The fourth gap of the optical superlattice −5 cos 4x − 2.5 cos 6x − 4 cos 10x

An atom on the infinite line has H = −d²/dx² + V with V = −5 cos 4x − 2.5 cos 6x − 4 cos 10x, of period π, in recoil units. Bound the gap between bands 4 and 5.

Bounds are rounded outwards (lower ones down, upper ones up). Percentages, and bounds on the gap for this V, come from the printed numbers.

V is even, so by Floquet theory gap n lies between the levels aₙ and bₙ that grow out of cos nx and sin nx. Here they are a₄ and b₄, of period π. Adding the amplitudes gives V ≥ v = −11.5.

a₄ is the third level among 1, cos 2x, cos 4x, …, where
V × 1 = −5 cos 4x − 2.5 cos 6x − 4 cos 10x
V cos 2x = −2.5 cos 2x − 1.25 cos 4x − 2.5 cos 6x − 3.25 cos 8x − 2 cos 12x
V cos 4x = −2.5 − 1.25 cos 2x − 2 cos 6x − 2.5 cos 8x − 1.25 cos 10x − 2 cos 14x
V cos 6x = −1.25 − 2.5 cos 2x − 2 cos 4x − 2.5 cos 10x − 1.25 cos 12x − 2 cos 16x
V cos 8x = −3.25 cos 2x − 2.5 cos 4x − 2.5 cos 12x − 1.25 cos 14x − 2 cos 18x
Twice the mean of f(H − E)g, for f and g up to cos 8x, is the matrix

  [−2E, 0, −5, −2.5, 0]
  [0, 1.5 − E, −1.25, −2.5, −3.25]
  [−5, −1.25, 16 − E, −2, −2.5]
  [−2.5, −2.5, −2, 36 − E, 0]
  [0, −3.25, −2.5, 0, 64 − E]

At E = 16.653 its pivots in Gaussian elimination (exact in sign) are −33.3, −15.2, 0.201, 9.92 and −0.163. As three are negative, min–max gives a₄ < 16.653. On the omitted waves H − E ≥ q² + v − E, where q ≥ 10 is the wave number. So the Schur complement is at least the matrix minus Σ uuᵀ/(q² + v − E), with u each wave's column of couplings. For the lower bound take E = 16.62:

omitted | u | denominator
cos 10x | (−4, 0, −1.25, −2.5, 0) | 100 − 11.5 − 16.62 = 71.88
cos 12x | (0, −2, 0, −1.25, −2.5) | 144 − 11.5 − 16.62 = 115.88
cos 14x | (0, 0, −2, 0, −1.25) | 196 − 11.5 − 16.62 = 167.88
cos 16x | (0, 0, 0, −2, 0) | 256 − 11.5 − 16.62 = 227.88
cos 18x | (0, 0, 0, 0, −2) | 324 − 11.5 − 16.62 = 295.88

The entries that change are
(1, 1): −33.24 − 16/71.88 ≈ −33.462593
(1, 3): −5 − 5/71.88 ≈ −5.069560
(1, 4): −2.5 − 10/71.88 ≈ −2.639121
(2, 2): −15.12 − 4/115.88 ≈ −15.154518
(2, 4): −2.5 − 2.5/115.88 ≈ −2.521574
(2, 5): −3.25 − 5/115.88 ≈ −3.293148
(3, 3): −0.62 − 1.5625/71.88 − 4/167.88 ≈ −0.665564
(3, 4): −2 − 3.125/71.88 ≈ −2.043475
(3, 5): −2.5 − 2.5/167.88 ≈ −2.514892
(4, 4): 19.38 − 6.25/71.88 − 1.5625/115.88 − 4/227.88 ≈ 19.262013
(4, 5): 0 − 3.125/115.88 ≈ −0.026968
(5, 5): 47.38 − 6.25/115.88 − 1.5625/167.88 − 4/295.88 ≈ 47.303239

The pivots become −33.5, −15.2, 0.206, 9.86 and 0.286. As only two are negative, a₄ ≥ 16.62.

b₄ is the second level among sin 2x, sin 4x, sin 6x, …, where
V sin 2x = 2.5 sin 2x + 1.25 sin 4x − 2.5 sin 6x + 0.75 sin 8x − 2 sin 12x
V sin 4x = 1.25 sin 2x + 2 sin 6x − 2.5 sin 8x − 1.25 sin 10x − 2 sin 14x
V sin 6x = −2.5 sin 2x + 2 sin 4x − 2.5 sin 10x − 1.25 sin 12x − 2 sin 16x
V sin 8x = 0.75 sin 2x − 2.5 sin 4x − 2.5 sin 12x − 1.25 sin 14x − 2 sin 18x
V sin 10x = −1.25 sin 4x − 2.5 sin 6x − 2.5 sin 14x − 1.25 sin 16x − 2 sin 20x
Up to sin 10x the matrix is

  [6.5 − E, 1.25, −2.5, 0.75, 0]
  [1.25, 16 − E, 2, −2.5, −1.25]
  [−2.5, 2, 36 − E, 0, −2.5]
  [0.75, −2.5, 0, 64 − E, 0]
  [0, −1.25, −2.5, 0, 100 − E]

At E = 15.902 its pivots are −9.40, 0.264, 10.2, 4.51 and −6.65. As two are negative, b₄ < 15.902. For the lower bound take E = 15.874:

omitted | u | denominator
sin 12x | (−2, 0, −1.25, −2.5, 0) | 144 − 11.5 − 15.874 = 116.626
sin 14x | (0, −2, 0, −1.25, −2.5) | 196 − 11.5 − 15.874 = 168.626
sin 16x | (0, 0, −2, 0, −1.25) | 256 − 11.5 − 15.874 = 228.626
sin 18x | (0, 0, 0, −2, 0) | 324 − 11.5 − 15.874 = 296.626
sin 20x | (0, 0, 0, 0, −2) | 400 − 11.5 − 15.874 = 372.626

The entries that change are
(1, 1): −9.374 − 4/116.626 ≈ −9.40830
(1, 3): −2.5 − 2.5/116.626 ≈ −2.52144
(1, 4): 0.75 − 5/116.626 ≈ 0.70713
(2, 2): 0.126 − 4/168.626 ≈ 0.10228
(2, 4): −2.5 − 2.5/168.626 ≈ −2.51483
(2, 5): −1.25 − 5/168.626 ≈ −1.27965
(3, 3): 20.126 − 1.5625/116.626 − 4/228.626 ≈ 20.09511
(3, 4): 0 − 3.125/116.626 ≈ −0.02680
(3, 5): −2.5 − 2.5/228.626 ≈ −2.51093
(4, 4): 48.126 − 6.25/116.626 − 1.5625/168.626 − 4/296.626 ≈ 48.04966
(4, 5): 0 − 3.125/168.626 ≈ −0.01853
(5, 5): 84.126 − 6.25/168.626 − 1.5625/228.626 − 4/372.626 ≈ 84.07137

The pivots become −9.41, 0.268, 10.4, 5.27 and 4.80. As only one is negative, b₄ ≥ 15.874.

So 0.718 ≤ a₄ − b₄ ≤ 0.779. With other numbers of waves in each sector:

waves | b₄ | a₄ | uncertainty/gap | time
3 | [15.83, 16.03] | [16.47, 16.85] | 78% | 3 ms
4 | [15.873, 15.914] | [16.59, 16.75] | 27% | 2 ms
5 | [15.874, 15.902] | [16.620, 16.653] | 8.2% | 2 ms
6 | [15.874, 15.901] | [16.621, 16.646] | 7.0% | 2 ms
7 | [15.87649, 15.87664] | [16.621, 16.646] | 3.4% | 2 ms
8 | [15.876496, 15.876559] | [16.62266, 16.62282] | 0.030% | 2 ms
9 | [15.8764990, 15.8765041] | [16.622668, 16.622720] | 0.0077% | 2 ms
10 | [15.8764991, 15.8765003] | [16.6226706, 16.6226749] | 0.00074% | 3 ms

The gap therefore lies in [0.7461703, 0.7461758]. Against a₄ ≈ 16.62267, the upper bound from five waves, 16.65269, is 0.03002 too high and the lower one, 16.62056, is 0.00211 too low. Using the smallest denominator throughout would leave it 0.03390 too low. Aronszajn's projection of V − v on the same waves leaves it 0.00148 too low.

Perturbatively, a₄ − b₄ is about twice the amplitude for scattering from wave number −4 to 4. Keeping only forward steps:
−4 → 0 → 4: (−2.5)×(−2.5)/16 ≈ 0.3906
Twice that is about 0.781, which is 1.05 times the true value.

Changing one amplitude:

amplitude of cos 10x | a₄ − b₄
4 | [0.656, 0.657]
0 | [0.703, 0.704]
−2 | [0.725, 0.726]
−4 | [0.746, 0.747]
−8 | [0.780, 0.781]
−12 | [0.804, 0.805]